Certified correlations of a spin-(½, 3/2, ½, ½) Heisenberg strip with four sites, one triangle and one square per cell

Each cell n ∈ ℤ has spins aₙ, bₙ, cₙ and dₙ of lengths ½, 3/2, ½ and ½ (ħ = 1), and

H = Σₙ [aₙ·bₙ + bₙ·cₙ + aₙ·cₙ + 0.75 (cₙ·dₙ + dₙ·aₙ₊₁) + dₙ·dₙ₊₁].

Bound the mean of O = aₙ·dₙ, averaged over n, in every ground state, and then other correlations.

Bounds, including those on probabilities, are rounded outwards (lower ones down, upper ones up). Widths and probabilities come from the printed bounds.

The spectrum of O runs from −0.75 to 0.25. A matrix-product state of bond dimension χ = 48 has energy at most U = −2.7731 per cell. A ground state of H is a trial state for H + tΣₙO, so if that operator's energy is at least L(t), then t⟨O⟩ ≥ L(t) − U.

For t = 2, that operator is the sum of the translates of

K = a₂·b₂ + b₂·c₂ + a₂·c₂ + 0.75 c₂·d₂ + 0.75 d₁·a₂ + d₁·d₂ + 2 a₂·d₂.

The sectors of K begin at −3.3793 for total spin ½, −3.110 for 3/2, −1.209 for 5/2 and 2.875 for 7/2. So ⟨O⟩ ≥ (−3.380 + 2.7731)/2 ≥ −0.304.

Averaged over translations, any state's density matrix on the consecutive sites d₁, a₂, b₂, c₂, d₂, a₃, b₃, c₃, d₃ (written d₁…d₃) has equal marginals on its first and last five spins. Minimizing the energy over all such matrices, at round values of t picked with hindsight from the optimization below, gives:

t | L(t) | ⟨O⟩
−2 | −3.126 | ≤ 0.177
−1 | −2.939 | ≤ 0.166
−0.5 | −2.869 | ≤ 0.192
0.5 | −2.845 | ≥ −0.144
1 | −2.914 | ≥ −0.141
2 | −3.274 | ≥ −0.251

With t optimized for each side (in places only coarsely), and shown rounded, the interval closes as follows. Each row rests on separate certificates, which are not printed. Widths are fractions of the operator's spectral range.

best cluster tried of each length, by L(0) | L(0) | best t found (lower, upper) | ⟨O⟩ | width | time
d₁…d₂ | −3.056 | 1.43, −15 | −0.281 to 0.248 | 53% | 0.6 s
c₁…d₂ | −3.052 | 1.4, −14 | −0.275 to 0.248 | 52% | 0.1 s
b₁…d₂ | −3.045 | 1.45294, −6.0 | −0.262 to 0.233 | 50% | 0.2 s
b₁…a₃ | −3.042 | 1.48, −6.0 | −0.262 to 0.232 | 49% | 0.6 s
d₁…d₃ | −2.836 | 0.72, −1.03 | −0.129 to 0.166 | 30% | 1 s

Without any U, d₁…d₃ allows −0.75 to 0.25; with U = −1.657 (χ = 1), −0.706 to 0.25; with U = −2.604 (χ = 2), −0.300 to 0.239; with U = −2.756 (χ = 4), −0.151 to 0.180.

The same method bounds other means. The last two columns, from the density matrix that gives L(0) and from the trial state, are uncertified.

operator | spectral range | proved on d₁…d₃ | width | at L(0) | trial state
aₙ·bₙ | 2 | −1.25 to −1.037 | 11% | −1.209 | −1.213
aₙ·cₙ | 1 | 0.134 to 0.25 | 12% | 0.224 | 0.226
cₙ·dₙ | 1 | −0.307 to 0.071 | 38% | −0.121 | −0.113
dₙ·dₙ₊₁ | 1 | −0.500 to −0.354 | 15% | −0.460 | −0.405
bₙ·dₙ | 2 | −0.461 to 0.492 | 48% | 0.115 | 0.103
cₙ·aₙ₊₁ | 1 | −0.188 to 0.168 | 36% | 0.046 | 0.044
aₙ·dₙ | 1 | −0.129 to 0.166 | 30% | 0.029 | 0.025
bₙ·aₙ₊₁ | 2 | −0.607 to 0.598 | 60% | −0.159 | −0.152
aₙ·aₙ₊₁ | 1 | −0.265 to 0.183 | 45% | 0.021 | 0.021

These averages over n have consequences. The spins aₙ and bₙ are entangled for at least some n, as −1.037 < −0.75, the limit for separable states. The term aₙ·cₙ has a positive mean energy, at least 0.134. The spins dₙ and dₙ₊₁ are entangled for at least some n, as −0.354 < −0.25, and form a singlet with mean probability 60.4 to 75.0%. The signs of ⟨cₙ·dₙ⟩, ⟨bₙ·dₙ⟩, ⟨cₙ·aₙ₊₁⟩, ⟨aₙ·dₙ⟩, ⟨bₙ·aₙ₊₁⟩ and ⟨aₙ·aₙ₊₁⟩ stay open.